Ising model on the stuffed kagome lattice, with J₁, J₁′, J₂′ and J₃

The infinite stuffed kagome lattice consists of the integer points (x, y), of type A where x and y are both even and B elsewhere, with metric R² = x² + xy + y². Each site has a spin σ = ±1, and H = Σ J σᵢσⱼ, counting each pair once, with couplings labelled by symmetry class.

class | R² | example | pairs per site
1 | 1 | (0,0) to (1,0), A–B | 3/2
1′ | 1 | (1,0) to (0,1), B–B | 3/2
2′ | 3 | (−1,0) to (0,1), B–B | 3/2
3 | 4 | (0,1) to (2,1), B–B, ends share no class-1 neighbours | 3/2

Bound the ground-state energy per site, E₀, for (J₁, J₁′, J₂′, J₃) = (8, −1, 9, 3), (−3, 2, 2, 2), (3, 3, −2, 1), (−5, 3, −2, 1) and (2, 2, 1, 1).

With spatial averages C = ⟨σᵢσⱼ⟩, the energy per site is E = (3/2)J₁C₁ + (3/2)J₁′C₁′ + (3/2)J₂′C₂′ + (3/2)J₃C₃. An inequality that holds in every state of a small cluster can be averaged over all the cluster's symmetry images. That makes it a linear constraint on these moments in any configuration, periodic or not. Below, a, b, c, … are the values on a cluster's sites, in order, and brackets give the classes of their pairs. Each step adds a constraint that the last optimum violates, and minimizes E again. The steps were picked from a wider search, with the final certificate known.

For (8, −1, 9, 3), E = 12C₁ − (3/2)C₁′ + (27/2)C₂′ + (9/2)C₃. Term by term, E ≥ −63/2 at the moments (C₁, C₁′, C₂′, C₃) = (−1, 1, −1, −1).
On the triangle a (−1,0), b (0,0), c (0,1) [ab, bc in class 1; ac in 2′], ⟨(a+b+c)²⟩ = 3 + 4C₁ + 2C₂′ ≥ 1, as the sum is odd, so L₁ = 1 + 2C₁ + C₂′ ≥ 0. It was −2 at the last optimum; now linear programming gives E ≥ −39/2 at (0, 1, −1, −1).
On the equilateral triangle a (1,−1), b (−1,0), c (0,1) [all pairs in class 2′], (a+b+c)² ≥ 1 gives L₂ = 1 + 3C₂′ ≥ 0. It was −2; now E ≥ −29/2 at (−1/3, 1, −1/3, −1).
On (0,1), (1,1), (2,1) [ab, bc in 1′; ac in 3], (a−b+c)² ≥ 1 gives L₃ = 1 − 2C₁′ + C₃ ≥ 0. It was −2; now E ≥ −13 at (−1/3, 0, −1/3, −1).
On (1,0), (0,1), (2,1) [ab in 1′; ac in 2′; bc in 3], (a+b+c)² ≥ 1 gives L₄ = 1 + C₁′ + C₂′ + C₃ ≥ 0. It was −1/3; now E ≥ −73/6 at (−1/3, 1/9, −1/3, −7/9).
On a (1,0), b (0,1), c (1,1), d (2,1), e (1,2) [ab, ac, bc, cd, ce, de in 1′; ad, be in 2′; ae, bd in 3], ⟨(a+b−c+d+e)²⟩ = 5 − 4C₁′ + 4C₂′ + 4C₃ ≥ 1, so L₅ = 1 − C₁′ + C₂′ + C₃ ≥ 0. It was −2/9; now E ≥ −23/2 at (−1/3, 0, −1/3, −2/3).
The certificate is E + 23/2 = 6L₁ + L₂ + (3/2)L₄ + 3L₅, in which no term is negative. From above, a search of periodic cells suggests σ = −1 only where 3x + y ≡ 0, 1, 3, 4 mod 8 (16-site cell). Per cell 16 of 24, 12 of 24, 16 of 24 and 20 of 24 pairs are antiparallel, which matches the optimum, so E₀ = −23/2.
Relative to the ordering energy (a uniformly random configuration’s energy minus this one’s), 23/2, the gap went 174%, 70%, 26%, 13%, 5.8%, 0, and dropping one constraint reopens it to 70% (L₁), 17% (L₂), 8.7% (L₄) or 5.8% (L₅). The simpler choice of σ = −1 only at (0,0), (0,1), (1,1), (1,2), with periods (2,0), (−2,4) (8-site cell) has moments (−1/3, 1/3, −1/3, −1/3), so the certificate's nonzero term is L₄ = 2/3, and it lies (3/2)·(2/3) = 1 above the lower bound.

For (−3, 2, 2, 2), E = −(9/2)C₁ + 3C₁′ + 3C₂′ + 3C₃. With L₁ to L₅, E ≥ −15/2 at (1, −1, −1/3, 1/3).
On the sites of L₁, (a−b+c)² ≥ 1 gives L₆ = 1 − 2C₁ + C₂′ ≥ 0. It was −4/3, but (1, −1, 1, −1) still reaches −15/2.
On the sites of L₃, (a+b+c)² ≥ 1 gives L₇ = 1 + 2C₁′ + C₃ ≥ 0. It was −2; now E ≥ −21/4 at (1/2, 0, 0, −1).
The certificate is E + 21/4 = (3/4)L₄ + (9/4)L₆ + (9/8)L₇ + (9/8)(1 + C₃). Take σ = +1 only at (0,0), (1,0), (3,0), (0,1), (3,1), (0,3), (1,3), with periods (4,0), (0,4) (16-site 2×2 cell). Per cell 6 of 24, 12 of 24, 12 of 24 and 24 of 24 pairs are antiparallel, which matches the optimum, so E₀ = −21/4.
Relative to the ordering energy, 21/4, the gap went 43%, 43%, 0, and dropping one constraint reopens it to 43% (L₆) or 43% (L₇). Dropping just L₄ costs nothing. As C₂′ = L₄ − (1/2)L₇ − (1/2)(1 + C₃), any configuration within ε of E₀ has −(4/9)ε ≤ C₂′ ≤ (4/3)ε.

For (3, 3, −2, 1), E = (9/2)C₁ + (9/2)C₁′ − 3C₂′ + (3/2)C₃. With L₁ to L₇, E ≥ −21/2 at (−1, −1, 1, 1).
On (0,0), (1,0), (0,1) [ab, ac in 1; bc in 1′], (a+b+c)² ≥ 1 gives L₈ = 1 + 2C₁ + C₁′ ≥ 0. It was −2; now E ≥ −27/4 at (−1/2, 0, 1, −1).
On the sites of L₄, (b+c−a)² ≥ 1 gives L₉ = 1 − C₁′ − C₂′ + C₃ ≥ 0. It was −1; now E ≥ −13/2 at (−1/3, −1/3, 1, −1/3).
The certificate is E + 13/2 = (5/4)L₇ + (9/4)L₈ + (1/4)L₉ + (11/4)(1 − C₂′). Take σ = −1 only where x − y ≡ 0 mod 3 (12-site √3×√3 cell). Per cell 12 of 18, 12 of 18, 0 of 18 and 12 of 18 pairs are antiparallel, which matches the optimum, so E₀ = −13/2.
Relative to the ordering energy, 13/2, the gap went 62%, 3.8%, 0, and dropping one constraint reopens it to 38% (L₇), 62% (L₈) or 3.8% (L₉). In this structure (0,2) and (0,4) and their periodic copies can each change at no cost, and no two share a term, so the residual entropy is at least (1/6) ln 2 per site.

For (−5, 3, −2, 1), E = −(15/2)C₁ + (9/2)C₁′ − 3C₂′ + (3/2)C₃. With L₁ to L₉, E ≥ −27/2 at (1, −1, 1, 1).
On the sites of L₈, (b+c−a)² ≥ 1 gives L₁₀ = 1 − 2C₁ + C₁′ ≥ 0. It was −2; now E ≥ −15/2 at (1/3, −1/3, 1, −1/3).
The certificate is E + 15/2 = (3/4)L₇ + (3/4)L₉ + (15/4)L₁₀ + (9/4)(1 − C₂′). Take σ = −1 only at (0,1), (3,1), (1,2), with periods (2,2), (−2,4) (12-site √3×√3 cell). Per cell 6 of 18, 12 of 18, 0 of 18 and 12 of 18 pairs are antiparallel, which matches the optimum, so E₀ = −15/2.
Relative to the ordering energy, 15/2, the gap went 80%, 0, and dropping one constraint reopens it to 20% (L₇), 10% (L₉) or 80% (L₁₀). For general couplings the multipliers are (J₁ + 2J₁′ + 2J₃)/4 on L₇, (4J₃ − J₁ − 2J₁′)/4 on L₉, −3J₁/4 on L₁₀ and (J₁ + 2J₁′ − 6J₂′ − 4J₃)/4 on (1 − C₂′). Varying J₃ alone, the proof holds for 1/4 ≤ J₃ ≤ 13/4. Above 13/4 the structure is beaten by σ = +1 only at (0,0), (1,0), (3,0), (0,1), (3,1), (0,3), (1,3), with periods (4,0), (0,4) (16-site 2×2 cell), with moments (1/2, 0, 0, −1).

For (2, 2, 1, 1), E = 3C₁ + 3C₁′ + (3/2)C₂′ + (3/2)C₃. With L₁ to L₁₀, E ≥ −3 at (−1/2, 0, 0, −1).
The certificate is E + 3 = (3/2)L₁ + (3/2)L₇. Take σ = +1 only at (0,0), (1,1), (2,1), (1,2), (3,2), (2,3), (3,3), with periods (4,0), (0,4) (16-site 2×2 cell). Per cell 18 of 24, 12 of 24, 12 of 24 and 24 of 24 pairs are antiparallel, which matches the optimum, so E₀ = −3.
For general couplings the multipliers are 3J₂′/2 on L₁, (6J₁′ + 6J₂′ − 3J₁)/8 on L₇, (3J₁ − 6J₂′)/4 on L₈ and (3J₁ − 6J₁′ − 6J₂′ + 12J₃)/8 on (1 + C₃). Varying J₁′ alone, the proof holds for 0 ≤ J₁′ ≤ 2.

The searches whose results were kept took under 0.01 s, with candidate clusters and inequalities already listed.